Frustrating spins 7/2 on a tetrahedron with a dangling site

All 5 sites have spin s = 7/2. H = Σ J Sᵢ·Sⱼ over 7 bonds:
J = 2 on 4–5
J = 1 on 1–2, 1–4, 2–3, 3–4
J = x on 1–3, 2–4
As x rises from 0, bound the first point x* at which the ground state's total spin changes.

Bounds are rounded outwards (lower ones down, upper ones up), and the intercepts and slopes of the states' lines are rounded up. Percentages come from the printed bounds.

Write H = A + xB. For x ≤ 0, Lieb–Mattis applies to the sublattices {1,3,5} and {2,4}, of spins 3×7/2 = 21/2 and 2×7/2 = 7, so S = 7/2. Let E be the lowest energy with S = 7/2, and F that of the other 17 sectors. Certified diagonalization (0.1 s) gives, at x = 0:
S | multiplets | energy ≥ | slope ⟨B⟩ ≤
1/2 | 80 | −63.405 | 22.578
3/2 | 154 | −69.607 | 23.000
5/2 | 216 | −75.651 | 23.492
7/2 | 260 | −81.605 | 23.999
9/2 | 280 | −77.920 | 23.167
11/2 | 280 | −73.326 | 22.237
13/2 | 264 | −67.780 | 21.236
The 11 sectors left out have energy ≥ −61.237.

Split B into solvable pieces:
  S₁·S₃ ≥ −(7/2)×(7/2 + 1) = −15.75
  S₂·S₄ ≥ −(7/2)×(7/2 + 1) = −15.75
So B ≥ −15.75 − 15.75 = −31.5. By Weyl, F ≥ −77.92 − 31.5x while E's state at x = 0 gives E ≤ −81.604 + 23.999x, so x* ≥ 3.684/55.499 ≥ 0.0663.

E and F are concave, so they lie above their chords and below their states' lines ⟨A⟩ + x⟨B⟩. The spin holds while one of E's lines is under F's chords, and has changed once one of F's lines is under E's chords. A coarse scan first finds the spin changed at x = 1, so start there.
x = 1: E ≥ −58.097 with line −29.183 − 28.912x, and F ≥ −58.333 (S = 5/2) with line −31.365 − 26.966x.
  −81.604 + 23.999x minus F's chord is −3.684 at 0 and 0.728 at 1, so x* ≥ 1×3.684/4.412 ≥ 0.83.
  −31.365 − 26.966x minus E's chord is 50.24 at 0 and −0.234 at 1, so x* ≤ 1×50.24/50.474 ≤ 1.00.
x = 0.9: E ≥ −60.365 with line −80.933 + 22.855x, and F ≥ −59.84 (S = 5/2) with line −73.662 + 15.359x.
  [0, 0.9] is safe: at worst, at 0.9, −60.363 < −59.840.
  −80.933 + 22.855x minus F's chord is −0.5235 at 0.9 and 0.255 at 1, so x* ≥ 0.9 + 0.1×0.5235/0.7785 ≥ 0.9672.
  −73.662 + 15.359x minus E's chord is 0.5261 at 0.9 and −0.206 at 1, so x* ≤ 0.9 + 0.1×0.5261/0.7321 ≤ 0.9719.
x = 0.975: E ≥ −58.6602 with line −80.6858 + 22.5905x, and F ≥ −58.7036 (S = 5/2) with line −73.2568 + 14.9266x.
  −80.6858 + 22.5905x minus F's chord is −0.51435 at 0.9 and 0.0435375 at 0.975, so x* ≥ 0.9 + 0.075×0.51435/0.5578875 ≥ 0.9691.
  −73.2568 + 14.9266x minus E's chord is 0.54214 at 0.9 and −0.043165 at 0.975, so x* ≤ 0.9 + 0.075×0.54214/0.585305 ≤ 0.9695.

So 0.9691 ≤ x* ≤ 0.9695. The width is 0.041% of the lower end, and Weyl's bound reached 6.8% of that end. To first order in x, S = 9/2 would cross at (−77.92 + 81.605)/(23.999 − 23.167) ≈ 4.43. Classical spins start to cant near 1.00. Further diagonalization finds a ground state with S = 5/2 at x = 0.972 and 1; S = 7/2 at x = 1.5, 2, 3, 5 and 10.